A ring of 21 squares around 1/6 of a flux quantum

· · A B · ·
C D E F G ·
H I J ○ K L
M ○ ○ ○ N O
P Q R S T U

A flux f = 1/6 threads the hole ○, and the lettered unit squares are field-free, with Neumann walls. Bound the lowest eigenvalue λ₁ of the continuum magnetic Laplacian.

Bounds, including those on the difference between two levels, are rounded outwards (lower ones down, upper ones up). Gaps and that difference come from the printed bounds.

For an upper bound, let ψ have constant modulus, and let its phase change only across the strips from the hole to the outside: M, Q, R and S of length 1; BF, DI, KL and NO of length 2; AEJ and HIJ of length 3. They cross at right angles in I and J, and add like resistors, to Σ1/length = 20/3, so λ₁ ≤ (π/3)²/(21×20/3) ≤ 0.00784.

From below, split ψ into its means on the squares and a remainder, which costs at least π². That gives 1/λ₁ ≤ 1/a + 1/π², where a is the lowest level of the squares' graph Laplacian, with the phase π/3 on PQ. Less 0.00452, that matrix has these Gaussian pivots:

square | neighbours | diagonal | pivot
A | B E | 1.99548 | 1.995
B | A F | 1.99548 | 1.494
C | D H | 1.99548 | 1.995
D | C E I | 2.99548 | 2.494
E | A D F J | 3.99548 | 2.925
F | B E G | 2.99548 | 1.717
G | F K | 1.99548 | 1.413
H | C I M | 2.99548 | 2.373
I | D H J | 2.99548 | 1.862
J | E I | 1.99548 | 0.625
K | G L N | 2.99548 | 2.179
L | K O | 1.99548 | 1.537
M | H P | 1.99548 | 1.149
N | K O T | 2.99548 | 2.387
O | L N U | 2.99548 | 1.628
P | M Q | 1.99548 | 1.113
Q | P R | 1.99548 | 1.097
R | Q S | 1.99548 | 1.084
S | R T | 1.99548 | 1.073
T | N S U | 2.99548 | 1.384
U | O T | 1.99548 | 8.6×10⁻⁶

All 21 are positive, so a > 0.00452 and λ₁ ≥ 0.00451. On Crouzeix–Raviart triangles of diameter h:

h | edges | Liu's bound | linear Ritz | gap/Ritz | time
1 | 142 | 0.00493 | 0.00599 | 18% | 20 ms
1/2 | 536 | 0.00520 | 0.00563 | 7.6% | 40 ms
1/4 | 2080 | 0.00532 | 0.00550 | 3.3% | 80 ms
1/8 | 8192 | 0.005371 | 0.005438 | 1.2% | 0.4 s

Given Liu's bound on a higher level, Lehmann–Goerisch with quartic elements encloses two.

f | graph bound | given | λ₁ | λ₂ | strips' bound
1/16 | 0.000637 | λ₃ ≥ 0.257 | 0.0007645 to 0.0007646 | 0.1559 to 0.1560 | π²/8960 ≤ 0.00111
1/8 | 0.00253 | λ₃ ≥ 0.272 | 0.003049 to 0.003050 | 0.1437 to 0.1438 | π²/2240 ≤ 0.00441
1/6 | 0.00451 | λ₃ ≥ 0.284 | 0.005403 to 0.005404 | 0.1336 to 0.1337 | π²/1260 ≤ 0.00784
1/4 | 0.00998 | λ₃ ≥ 0.312 | 0.01202 to 0.01203 | 0.1124 to 0.1125 | π²/560 ≤ 0.0177
3/8 | 0.0218 | λ₃ ≥ 0.353 | 0.02597 to 0.02598 | 0.08294 to 0.08296 | 9π²/2240 ≤ 0.0397
7/16 | 0.0284 | λ₃ ≥ 0.367 | 0.03334 to 0.03335 | 0.07152 to 0.07153 | 7π²/1280 ≤ 0.0540
1/2 | 0.0319 | λ₃ ≥ 0.372 | 0.03712 to 0.03714 | 0.06638 to 0.06639 | π²/140 ≤ 0.0705

At f = 1/2 they avoid crossing by 0.0292 to 0.0293, and the lower quartic state has these probabilities, in percent and uncertified:

  ·   · 7.6 7.6   ·   ·
5.9 6.5 7.2 7.3 6.8   ·
4.8 6.0 6.8   ○ 5.7 5.5
2.6   ○   ○   ○ 4.5 4.8
1.1 0.2 0.2 1.4 3.3 4.2